Quantum free energy of two quartic wells joined by a spring at T = 1/3

With ħ and Boltzmann's constant 1, H = (p_x² + p_y²)/2 + V on the whole plane, and V = (x − y)² + (1/2)x⁴ + (1/10)y⁴. Bound F = −T ln Z, where Z = tr e^(−H/T).

Bounds are rounded outwards (lower ones down, upper ones up), and the gaps between them come from the printed numbers, unless stated otherwise.

Expanded, V = (1/2)x⁴ + (1/10)y⁴ + x² − 2xy + y².

Take a Gaussian state centred at 0 with covariances [8/25, 4/25; 4/25, 11/25] in position and [1, −4/13; −4/13, 10/13] in momentum. By Wick, ⟨x⁴⟩ ≈ 0.3072, ⟨y⁴⟩ ≈ 0.5808, ⟨x²⟩ ≈ 0.3200, ⟨xy⟩ ≈ 0.1600 and ⟨y²⟩ ≈ 0.4400, so ⟨H⟩ ≈ 0.88462 + 0.15360 + 0.05808 + 0.32000 − 0.32000 + 0.44000 ≈ 1.53630. The covariances' product has eigenvalues (n + ½)² = (91 − √73)/325, (91 + √73)/325, and those Bose occupations give the entropy S = Σ[(n + 1)ln(n + 1) − n ln n] ≈ 0.23577. Any state has ⟨H⟩ − TS ≥ F (Gibbs–Bogoliubov), so F ≤ 1.4578.

Oscillator states |n,m⟩ of frequencies 2 and 3/2 have ⟨H⟩ = (3/16)n² + (1/15)m² + (27/16)n + (89/60)m + 761/480, whose lowest values are 1.585, 3.135, 3.460, 4.819, 5.010, 5.710. By Peierls's inequality their Boltzmann factors sum to at most Z, so all those with n, m ≤ 17 together give F ≤ 1.5811.

From below, V = (3/2)x² − 2xy + (11/10)y² − 3/20 + P with P = (1/2)(x² − 1/2)² + (1/10)(y² − 1/2)² ≥ 0. Dropping P lowers every level, and leaves a harmonic well with floor −3/20, Hessian [3, −2; −2, 11/5] and ω² = (13 − 2√26)/5, (13 + 2√26)/5. The floor plus Σ T ln(2 sinh(ω/2T)), about −0.15000 + 0.33700 + 1.07647, gives F ≥ 1.2634.

Golden–Thompson, tr e^(A+B) ≤ tr e^A e^B, puts F above its classical value: Z ≤ (T/2π) ∫e^(−V/T). The first factor is 0.053052, and interval arithmetic puts the integral at most 1.50522, so F ≥ 0.8425.

Jensen's inequality for paths about their centroid (Feynman–Hibbs) smears V with variance 1/(12T) = 1/4 into (1/2)x⁴ + (1/10)y⁴ + (7/4)x² − 2xy + (23/20)y² + 49/80. The same formula then bounds Z from below, with an integral of at least 0.14324, so F ≤ 1.6266.

Another split, picked for its gap in a larger basis, is V = 3x² − 2xy + (8/5)y² − 29/10 + P with P = (1/2)(x² − 2)² + (1/10)(y² − 3)². Now keep P, and let Π project on the harmonic well's states of few quanta. The levels of ΠHΠ bound F from above. Replacing P by the smaller PΠ(ΠPΠ)⁻¹ΠP (Bazley–Fox) bounds it from below, and changes only finitely many harmonic levels, so the rest sum exactly. Gaps are relative to the estimated mean energy above V's minimum, Δ ≈ 1.52.
quanta | states | F ≥ | F ≤ | gap/Δ | time
1 | 3 | 1.336 | 1.522 | 12% | <0.01 s
2 | 6 | 1.440 | 1.452 | 0.79% | <0.01 s
4 | 15 | 1.44528 | 1.44608 | 0.053% | <0.01 s
6 | 28 | 1.445438 | 1.445504 | 0.0043% | 0.01 s
8 | 45 | 1.4454485 | 1.4454556 | 0.00047% | 0.02 s
12 | 91 | 1.4454497 | 1.4454499 | 1.3×10⁻⁵% | 0.04 s
With 15 states the first levels lie in [1.4629, 1.4634], [2.450, 2.459], [3.62, 3.65], [3.732, 3.740], [4.90, 4.97], [4.94, 5.07]. With the first split, 45 states would leave an unrounded gap of 0.024% of Δ.

These are the bounds on F over a range of temperatures, with each simple method's parameters chosen anew.
T | harmonic: F ≥ | classical: F ≥ | 91 states | Gaussian: F ≤ | Peierls: F ≤ | Hibbs: F ≤
2/3 | 1.022 | 0.892 | [1.282, 1.283] | 1.306 | 1.478 | 1.320
1/3 | 1.263 | 0.842 | [1.445, 1.446] | 1.458 | 1.582 | 1.627
1/6 | 1.300 | 0.620 | [1.462, 1.463] | 1.473 | 1.585 | 2.236
1/12 | 1.304 | 0.410 | [1.462, 1.463] | 1.473 | 1.584 | 4.343